The spatial extent of SeH⁻ from density matrices under an energy cap

SeH⁻ has a bond of 1.48 Å, with z pointing from Se to H. Ĥ is the Coulomb Hamiltonian of 8 electrons (28 more are frozen) in 9 orbitals: 7σ² 8σ² 4π⁴ of Hartree–Fock (RHF) in aug-cc-pVDZ, and the span of their 5 most occupied MP2 natural virtuals. Its rounded integrals define a finite-basis problem, not the continuum one. Energies are in mEh, with totals counted from E(RHF) = −2400.427 Eh. The Fock levels are 7σ −617 (84% on Se), 8σ −246 (63% on Se), 4π −90 (100% on Se), 9σ 534 (55% on Se), 5π 672 and 2δ 758. Percentages are uncertified weights of orbitals on atoms and, below, of vectors in excitations i → a of the RHF determinant (only the largest are listed).

ψ is the lowest of 1380 ¹A₁ states (in C₂v), and A is the spatial extent, Σr² over the 8 active electrons, about the centre of nuclear charge (in a₀²). Operators are projected on these states. Enclose ⟨A⟩ in ψ by semidefinite programs over the 498 elements of the one- and two-electron density matrices, given the electron number N, the spin S and an upper bound U on the energy. Bounds are rounded outwards. Widths are taken from the printed bounds; other table entries, intermediate steps and diagnostics use unrounded values.

The one-electron matrix of A has the rounded eigenvalues 4.26, 4.85 (×2), 5.33, 7.33 (×2), 9.65, 14.87 (×2). Filling the unrounded ones from either end with 4 pairs gives A₋ = 38.6 ≤ A ≤ A₊ = 93.5. Shell by shell, RHF gives 2×4.726 (7σ) + 2×7.547 (8σ) + 4×8.366 (4π) ≈ 58.01. Every state has ⟨O†O⟩ ≥ 0 for O ~ aa (D), a†a† (Q) and a†a (G), and ⟨O†O + OO†⟩ ≥ 0 for aaa (T1) and a†aa (T2). For O ~ a†a that keep its spin and spatial symmetry, the eigenstate ψ also obeys 8 Brillouin equations ⟨[Ĥ, O]⟩ = 0 (B) and, being the lowest, stability, ⟨[O†, [Ĥ, O]]⟩ ≥ 0 (St). So ⟨A⟩ lies between the extremes of A over all density matrices that pass these tests and have ⟨Ĥ⟩ ≤ U; no gap is needed. With U = −77.94, from full CI, verified dual solutions give these intervals, whose widths are in units of 0.211, the distance from RHF's 58.008 to the uncertified true 58.219:
conditions | largest block | seconds | energy ≥ | ⟨A⟩ | width
D and occupations ≤ 2 | 17 | 0.74 | −2016 | [39.7, 83.7] | 210
DQ | 17 | 0.92 | −455 | [48.7, 71.0] | 110
DQG | 25 | 2.1 | −94 | [55.6, 61.1] | 26
DQG + B | 25 | 1.8 | −94 | [57.7, 59.0] | 6.2
DQG + T1 + T2 | 196 | 81 | −78.33 | [57.79, 58.65] | 4.1
DQG + T1 + T2 + B | 196 | 84 | −78.33 | [58.15, 58.30] | 0.71

B removes 76% of the DQG width. It cannot raise the energy bound, since the relaxed set is closed under orbital rotations. T1 and T2 take the distance from that bound to U from 16.06 to 0.39, for which a square-root law predicts a width of 5.5×√(0.39/16.06) ≈ 0.86; it is 0.86. Keeping occupations between 0 and 2, DQG + B gives [57.5, 59.2] without D, [57.6, 59.1] without Q and [54.5, 65.9] without G.

On states of this N and S, with the squares O†O sorted by O's spin, the DQG certificates read, with rounded multipliers, A − 55.6 ⪰ 0.0839(U − Ĥ) + squares, whose mean in ψ includes 54% from singlet G, 15% from triplet G and 13% from singlet D; and 61.1 − A ⪰ 0.0903(U − Ĥ) + squares, whose mean in ψ includes 54% from singlet G, 16% from singlet D and 12% from triplet G. DQG's extreme one-electron density matrices (uncertified) differ most in:
element | of A | at the minimum | in ψ | at the maximum
4π–5π | 4.78 | −0.122 | 0.013 | 0.153
7σ–9σ | 1.1 | −0.039 | −0.011 | 0.019
8σ–9σ | 1.94 | −0.015 | −0.021 | −0.039
5π (one orbital) | 11.36 | 0.028 | 0.019 | 0.039
The minimum has |⟨[Ĥ, O]⟩| = 210 for the rotation of 4π into 5π, and a violated doublet T2 condition, led by a†(9σ) a(4π) a(9σ). The maximum has |⟨[Ĥ, O]⟩| = 210 for the rotation of 4π into 5π, and a violated doublet T2 condition, led by a†(2δ) a(2δ) a(5π).

Looser caps give these intervals, beside the extremes over genuine states under the same cap:
cap U | all ¹A₁ states (uncertified) | DQG | DQG + B | DQG + B + St
none | – | [38.6, 93.5] | [49.2, 87.2] | [51.1, 79.8]
0 (RHF) | [52.5, 64.5] | [52.0, 65.2] | [57.0, 60.2] | [57.0, 60.2]
−74.5 (CISD) | [57.0, 59.5] | [55.3, 61.4] | [57.7, 59.0] | [57.7, 59.0]
−77.94 (full CI) | [58.17, 58.27] | [55.6, 61.1] | [57.7, 59.0] | [57.7, 59.0]

Under the RHF and CISD caps, DQG + B gives a narrower interval than perfect knowledge of which density matrices belong to states would. With no cap, B and St leave 52% of DQG's interval, and B alone 69%. The RHF value, 58.008, is first excluded by DQG + T1 + T2 + B, and that proves that correlation in this space raises ⟨A⟩ by 0.14 to 0.30 a₀².